Deep tunnelling of SiD₃ in vinylsilane

The SiD₃ group of vinylsilane (SMILES C=C[SiH3]) turns about its Si–C bond. In cm⁻¹, on 2π-periodic functions,

H = −3.02 d²/dφ² + V, V = 535(1 − cos 3φ)/2 + (1 − cos 6φ)/2.

V was fitted to MP2/def2-TZVPP energies along a relaxed scan, and F = 3.02 comes from the reduced moment of inertia; the rounded numbers define H.

The ground state, of energy E₀, has period 2π/3. The lowest level whose state gains a phase exp(2πi/3) over that angle lies higher by δ. Bound δ without subtracting two energies. All claims are about this model, not about experiment.

Bounds on E₀, δ and the integrals M and R are rounded outwards (lower ones down, upper ones up), but the tabulated q± and ψ± to the nearest. Ratios, percentages and bounds on δ come from the printed numbers.

Put θ = 3φ, let ψ be the ground state, and write M = ∫ψ² dθ and R = ∫ψ⁻² dθ over one period. Write the other state as fψ, with f(θ + 2π) = exp(2πi/3)f(θ). Then δ = min 27.18∫ψ²|f′|²/∫ψ²|f|². Over any period f changes by √3|f|, so by Cauchy–Schwarz 3|f|² ≤ R∫ψ²|f′|², and δ ≥ 81.54/(MR). Since 4·1 < 535, V rises all the way from θ = 0 to π, and ψ falls. Now try f = 1 + (exp(2πi/3) − 1)t, with t(θ) = R⁻¹∫₀^θ ψ⁻². It has |f|² = 1 − 3t(1 − t), and ψ²t ≤ θ/R up to π, so ∫ψ²|f|² ≥ M − 3π²/R and δ ≤ 81.54/(MR − 3π²).

A rough E₀ is enough. With c = cos θ, exp(2.1c) has local energy 148.6362 − 210.422c + 118.8638c² ≥ 55.5, which is Barta's lower bound. The state cos^8(θ/2) has ⟨c⟩ = 8/9 and energy 27.18·8²/60 + 535/18 + 17/(9·10) ≈ 28.99 + 29.72 + 0.19. So 55.5 ≤ E₀ ≤ 59.

Start at the barrier top with ψ = 1, ψ′ = 0, and follow ψ″ = qψ, q = (V − E₀)/27.18, into the well. By Sturm's comparison a larger q makes ψ larger. On 6 steps of 30°, use q₊ = (max V − 55.5)/27.18 or q₋ = (min V − 59)/27.18, with values of ψ± at each step's end:

θ | V | q₋ | q₊ | ψ₋ | ψ₊
180° to 150° | 535.0 to 499.4 | 16.20 | 17.64 | 4.18 | 4.56
150° to 120° | 499.4 to 402.0 | 12.62 | 16.33 | 28.1 | 38.1
120° to 90° | 402.0 to 268.5 | 7.708 | 12.75 | 136 | 263
90° to 60° | 268.5 to 134.5 | 2.778 | 7.837 | 419 | 1290
60° to 30° | 134.5 to 36.1 | −0.8430 | 2.907 | 757 | 4020
30° to 0° | 36.1 to 0.0 | −2.171 | −0.7142 | held | 7410

The first entries are cosh(4.025π/6) and cosh(4.200π/6). ψ₋ is held constant from the step on which it would turn down, since the true ψ keeps rising. Integrating exactly, M ≤ 2∫ψ₊² ≤ 4.42×10⁷ and R ≤ 2∫ψ₋⁻² ≤ 0.498, which already proves δ ≥ 3.70×10⁻⁶ cm⁻¹. The table refines the steps, and its starred rows use 58.731 ≤ E₀ ≤ 58.732, from 11 plane waves and a Schur complement.

steps | M | R | δ | upper/lower | time
6 | [1070000, 4.42×10⁷] | [0.476, 0.498] | [3.70×10⁻⁶, 0.000161] | 44 | 1 ms
20 | [4380000, 1.44×10⁷] | [0.4772, 0.4820] | [1.17×10⁻⁵, 3.91×10⁻⁵] | 3.3 | 3 ms
100 | [6770000, 9490000] | [0.4778, 0.4802] | [1.78×10⁻⁵, 2.53×10⁻⁵] | 1.42 | 9 ms
500 | [7380000, 8730000] | [0.4780, 0.4800] | [1.94×10⁻⁵, 2.32×10⁻⁵] | 1.20 | 40 ms
2500 | [7500000, 8580000] | [0.4780, 0.4799] | [1.98×10⁻⁵, 2.28×10⁻⁵] | 1.15 | 200 ms
2500* | [7579000, 7644000] | [0.479728, 0.479751] | [2.223×10⁻⁵, 2.243×10⁻⁵] | 1.0090 | 200 ms
20000* | [7607200, 7615700] | [0.4797378, 0.4797410] | [2.2317×10⁻⁵, 2.2344×10⁻⁵] | 1.0012 | 1.4 s

At 2500 steps the rough E₀ accounts for 94% of ln(upper/lower). In the end E₀ is known to 0.001 cm⁻¹ and δ to 2.7×10⁻⁸, or 0.12% of itself; subtraction would need both levels to 10 digits (uncertified, it gives 2.2331×10⁻⁵). Half a tunnelling period of the SiD₃ group in vinylsilane is about 7.5×10⁻⁷ s. Mathieu's deep-well formula 163.08·√(2/π)·s^(3/4)·exp(−4√s), with s = 535/27.18 ≈ 19.6836 and the term 1(1 − cos 6φ)/2 ignored, gives 2.39×10⁻⁵, or 1.07 times the lower bound.

Gaps and ratios use the printed bounds unless stated. Intermediate decimals and uncertified values are each rounded from full precision. The final bounds are the row with 20000 steps, and the worked staircase is the first row.